Sharing the field among bonds: the XYZ model in a field on an infinite chain with second-neighbour bonds

Each site has a spin ½ with Pauli matrices X, Y, Z, and a string is a product of these. H is the sum of h over all shifts of the site numbers. Enclose the ground-state energy per site, e₀, for
  (a) h = −10X₁X₂ − 2Y₁Y₂ − Z₁Z₂ − 19X₁X₃ − 3Y₁Y₃ − Z₁Z₃ − 18Z₁
  (b) h = −2X₁X₂ − Y₁Y₂ − Z₁Z₂ − 3X₁X₃ − Y₁Y₃ − Z₁Z₃ − 3Z₁
  (c) h = −4X₁X₂ − Y₁Y₂ − 4X₁X₃ − Y₁Y₃ − 8Z₁
  (d) h = −10X₁X₂ − 5Y₁Y₂ − Z₁Z₂ − 9X₁X₃ − 4Y₁Y₃ − 24Z₁

Bounds are rounded outwards (lower ones down, upper ones up). Percentages come from the rounded numbers as printed.

(a) Giving each term its own lowest eigenvalue, e₀ ≥ −54. On one bond, ZZ = q = ±1 is conserved, so YY = −qXX and the second Z is q times the first. That leaves two anticommuting strings, so xXX + yYY + zZZ with fields −b and −b′ has the lowest level qz − √((x − qy)² + (b + qb′)²), listed below for q = 1 and then −1. Each site's field may be divided among its bonds so as to raise the total. Split h, up to shifts, into the left sides of
  −10X₁X₂ − 2Y₁Y₂ − Z₁Z₂ − 3Z₁ − 3Z₂ ≥ min(−1 − √(8² + 6²), 1 − √(12² + 0²)) = −11
  −19X₁X₃ − 3Y₁Y₃ − Z₁Z₃ − 6Z₁ − 6Z₃ ≥ min(−1 − √(16² + 12²), 1 − √(22² + 0²)) = −21
So e₀ ≥ −32.

Both values of q tie on every bond, as these fields are tuned to make a product state exact. With ⟨Z⟩ = 1/3 and ⟨X⟩ = 2√2/3 on every site, ⟨h⟩ = −29·(8/9) − 2·(1/9) − 18·(1/3) = −32. The bounds meet, so e₀ = −32.

(b) Term by term, e₀ ≥ −12. Split h, up to shifts, into the left sides of
  −2X₁X₂ − Y₁Y₂ − Z₁Z₂ − (1/2)Z₁ − (1/2)Z₂ ≥ min(−1 − √(1² + 1²), 1 − √(3² + 0²)) = −1 − √2
  −3X₁X₃ − Y₁Y₃ − Z₁Z₃ − Z₁ − Z₃ ≥ min(−1 − √(2² + 2²), 1 − √(4² + 0²)) = −1 − 2√2
So e₀ ≥ −2 − 3√2 ≥ −6.2427.

For an upper bound, take these blocks side by side (unnormalized, with Z = 1 on ↑), repeated every two sites:
  5|↑⟩ + 3|↓⟩ on site 1, with ⟨X₁⟩ = 15/17, ⟨Y₁⟩ = 0, ⟨Z₁⟩ = 8/17
  5|↑⟩ + 3|↓⟩ on site 2, with ⟨X₂⟩ = 15/17, ⟨Y₂⟩ = 0, ⟨Z₂⟩ = 8/17
A term's mean is the product of its parts' means in the blocks. The terms of h and of its shift by 1 give e₀ ≤ [−2·(15/17)·(15/17) − (8/17)·(8/17) − 3·(15/17)·(15/17) − (8/17)·(8/17) − 3·(8/17) − 2·(15/17)·(15/17) − (8/17)·(8/17) − 3·(15/17)·(15/17) − (8/17)·(8/17) − 3·(8/17)]/2 = −1661/289 ≤ −5.7474.

Hence −6.2427 ≤ e₀ ≤ −5.7474, a gap of 8.6% of the trial energy's depth below the spectrum's mean (at 0). A ring of 12 sites gives −5.769 (uncertified).

(c) Term by term, e₀ ≥ −18. Split h, up to shifts, into the left sides of
  −4X₁X₂ − Y₁Y₂ − 2Z₁ − 2Z₂ ≥ min(−√(3² + 4²), −√(5² + 0²)) = −5
  −4X₁X₃ − Y₁Y₃ − 2Z₁ − 2Z₃ ≥ −5
So e₀ ≥ −10.

With ⟨Z⟩ = 1/2 and ⟨X⟩ = √3/2 on every site, ⟨h⟩ = −8·(3/4) − 8·(1/2) = −10. The bounds meet, so e₀ = −10.

(d) Term by term, e₀ ≥ −53. Split h, up to shifts, into the left sides of
  −10X₁X₂ − 5Y₁Y₂ − Z₁Z₂ − 6Z₁ − 6Z₂ ≥ min(−1 − √(5² + 12²), 1 − √(15² + 0²)) = −14
  −9X₁X₃ − 4Y₁Y₃ − 6Z₁ − 6Z₃ ≥ min(−√(5² + 12²), −√(13² + 0²)) = −13
So e₀ ≥ −27.

With ⟨Z⟩ = 2/3 and ⟨X⟩ = √5/3 on every site, ⟨h⟩ = −19·(5/9) − 4/9 − 24·(2/3) = −27. The bounds meet, so e₀ = −27.